Three qubits on a chain with XY exchange, and two modes with anisotropic and longitudinal coupling

With Pauli matrices X, Y, Z and untruncated oscillators a and b, in units of a's quantum,
H = 1.5(Z₁ + Z₂ + Z₃) + 0.5(X₁X₂ + Y₁Y₂ + X₂X₃ + Y₂Y₃) + a†a + 0.5b†b + [(0.3(X₁ − X₃) + 0.15i(Y₁ − Y₃))a† + h.c.] + 0.3(Z₁ + Z₂ + Z₃)(b + b†).
Bound the ground energy E from below, by sums of squares and by constraints on the ground state's moments.

Bounds are rounded outwards (lower ones down, upper ones up). Gaps and percentages come from the printed numbers, unless stated otherwise.

H is real and commutes with Z₁Z₂Z₃(−1)^(a†a) and the relabelling (3 → 1, 1 → 3, a → −a). A Ritz state with up to 20 quanta gives E ≤ −6.18701284, which is S ≈ 1.69 below the uncoupled level at −4.500. Dropping the squares A†A with A = 0.3(X₁ − X₃) + 0.15i(Y₁ − Y₃) + a and 0.5A†A with A = 0.6(Z₁ + Z₂ + Z₃) + b leaves −0.765 + 1.59(Z₁ + Z₃) + 1.5Z₂ + 0.5(X₁X₂ + Y₁Y₂ + X₂X₃ + Y₂Y₃) − 0.36(Z₁Z₂ + Z₁Z₃ + Z₂Z₃) + 0.18X₁X₃ + 0.045Y₁Y₃, so E ≥ −6.5275, a gap of 0.20 S.

Any other squares A†A may be dropped too, if what remains acts on the qubits alone. Letting A combine a, a†, b, b† and qubit operators of the same symmetry gives −6.1959, closing 97% of that gap. No single further pair of terms, a symmetrized Pauli operator times a lowering and a raising operator, gains much.

Pruned and rounded, such a certificate is H = R + Σ Qᵢⱼvᵢ†vⱼ, with Q positive semidefinite and given by its lower triangle:
v = (X₁ − X₃, i(Y₁ − Y₃), a, a†),
Q = [0.56; −0.553, 0.555; 0.115, −0.036, 0.937; 0.185, −0.186, 0, 0.063].
v = (Z₁ + Z₃, Z₂, b),
Q = [0.181; 0.18, 0.181; 0.3, 0.3, 0.5].
Expanding reproduces H's terms with oscillators, here up to adjoints and relabelling:
X₁a: 0.115 + 0.185 = 0.3
iY₁a: 0.036 − 0.186 = −0.15
Z₁b: 0.3
Z₂b: 0.3
a†a: 0.937 + 0.063 = 1
b†b: 0.5
What remains is R = −2.836 + 0.394(Z₁ + Z₃) + 1.5Z₂ + 0.5(X₁X₂ + Y₁Y₂ + X₂X₃ + Y₂Y₃) − 0.36(Z₁Z₂ + Z₂Z₃) + 1.12X₁X₃ + 1.11Y₁Y₃ − 0.362Z₁Z₃, whose lowest eigenvalue gives E ≥ −6.207. This short version closes 94% of the first gap.

Allowing every A that is linear in the oscillators is the same as minimizing ⟨H⟩ over moments of degree 2 with all ⟨A†A⟩ ≥ 0, and gives −6.1870149. An eigenstate also has ⟨[H, O]⟩ = 0, which that optimum violates. Of the most violated cases, these four gain most, with shares from unrounded bounds:
[H, Y₁Y₂Z₃b] = −0.3Y₁Y₂ − 0.3i(X₁Y₂Z₃ + Y₁X₂Z₃) + iY₁X₃b − 3i(X₁Y₂Z₃b + Y₁X₂Z₃b) − 0.5Y₁Y₂Z₃b − 0.3(Y₁Y₂X₃ab − Y₁Y₂X₃a†b) + 0.6i(Y₁Y₂Y₃ab + Y₁Y₂Y₃a†b + Z₁Y₂Z₃ab + Z₁Y₂Z₃a†b − X₁Y₂Z₃b² − X₁Y₂Z₃b†b − Y₁X₂Z₃b² − Y₁X₂Z₃b†b) has the mean −2.8e-4. Imposed alone, it closes 3.3% of what is left.
[H, X₁X₂b] = 0.3i(X₁Y₂ + Y₁X₂) − 0.3X₁X₂Z₃ − 0.5X₁X₂b + 3i(X₁Y₂b + Y₁X₂b) − iX₁Z₂Y₃b − 0.3(Z₁X₂ab − Z₁X₂a†b) + 0.6i(X₁Y₂b² + X₁Y₂b†b + Y₁X₂b² + Y₁X₂b†b) has the mean −2.8e-4. Imposed alone, it closes 3.3% of what is left.
[H, Y₁Y₂b] = −0.3i(X₁Y₂ + Y₁X₂) − 0.3Y₁Y₂Z₃ − 3i(X₁Y₂b + Y₁X₂b) − 0.5Y₁Y₂b + iY₁Z₂X₃b + 0.6i(Z₁Y₂ab + Z₁Y₂a†b − X₁Y₂b² − X₁Y₂b†b − Y₁X₂b² − Y₁X₂b†b) has the mean 2.8e-4. Imposed alone, it closes 3.3% of what is left.
[H, X₁X₂Z₃b] = −0.3X₁X₂ + 0.3i(X₁Y₂Z₃ + Y₁X₂Z₃) − iX₁Y₃b − 0.5X₁X₂Z₃b + 3i(X₁Y₂Z₃b + Y₁X₂Z₃b) − 0.3(X₁X₂X₃ab − X₁X₂X₃a†b + Z₁X₂Z₃ab − Z₁X₂Z₃a†b) + 0.6i(X₁X₂Y₃ab + X₁X₂Y₃a†b + X₁Y₂Z₃b² + X₁Y₂Z₃b†b + Y₁X₂Z₃b² + Y₁X₂Z₃b†b) has the mean 2.8e-4. Imposed alone, it closes 3.3% of what is left.
A ground state has ⟨O†[H, O]⟩ ≥ 0 as well, since O cannot lower its energy. The cases that limit the fourth moments are
O = a²: ⟨0.6(X₁a†²a − X₃a†²a) + 0.3i(Y₁a†²a − Y₃a†²a) + 2a†²a²⟩ ≤ 0.
O = ab: ⟨0.3(Z₁a†b†a + Z₂a†b†a + Z₃a†b†a + X₁a†b†b − X₃a†b†b) + 0.15i(Y₁a†b†b − Y₃a†b†b) + 1.5a†b†ab⟩ ≤ 0.
O = b²: ⟨0.6(Z₁b†²b + Z₂b†²b + Z₃b†²b) + b†²b²⟩ ≤ 0.

In the table O runs over the products whose commutator fits the degree, and ⟨Oᵢ†[H, Oⱼ]⟩ is a positive matrix. A row keeps the bound from a subset of its constraints if that came out higher.
constraints | moments | lower bound | gap/S | time
degree 2: squares | 137 | −6.1870149 | 1.2e-6 | 50 ms
and [H, O] | 137 | −6.1870148 | 1.2e-6 | 60 ms
and O†[H, O] | 137 | −6.1870148* | 1.2e-6 | 0.3 s
degree 4: squares alone | 595 | −6.1870149 | 1.2e-6 | 2 s
and O†[H, O] for O = a², ab, b² | 595 | −6.18701291 | 4.1e-8 | 2 s
and [H, O] | 595 | −6.18701289 | 3.0e-8 | 2 s
and O†[H, O] | 595 | −6.18701289* | 3.0e-8 | 20 s
*Proved, but the solver was too inaccurate to tell whether these constraints give more.
Squares of degree 4 alone gain nothing, as their quartic terms cannot cancel. The solver's residuals are bounded with the ground state's ‖aᵏψ‖ ≤ 0.9ᵏ and ‖bᵏψ‖ ≤ 1.8ᵏ, which follow from taking those powers for O. Maximizing ⟨H⟩ under the last row's constraints gives E ≤ −6.1856 with no trial state.

With ⟨H⟩ held below the Ritz bound, the sixth row encloses these moments of the equal mixture of ground states:
moment | first row's optimum (uncertified) | proved
⟨Z₁⟩ | −0.989 | [−0.9888, −0.9887]
⟨Z₂⟩ | −1.000 | [−1.0000, −0.9999]
⟨X₁X₂⟩ | 5e-4 | [0.0004, 0.0005]
⟨Y₁Y₂⟩ | −5e-4 | [−0.0005, −0.0004]
⟨X₁a⟩ | −0.077 | [−0.0766, −0.0765]
⟨iY₁a⟩ | 0.073 | [0.0726, 0.0727]
⟨Z₁b⟩ | −1.768 | [−1.7676, −1.7675]
⟨Z₂b⟩ | −1.787 | [−1.7866, −1.7865]
⟨a²⟩ | 0.024 | [0.0241, 0.0242]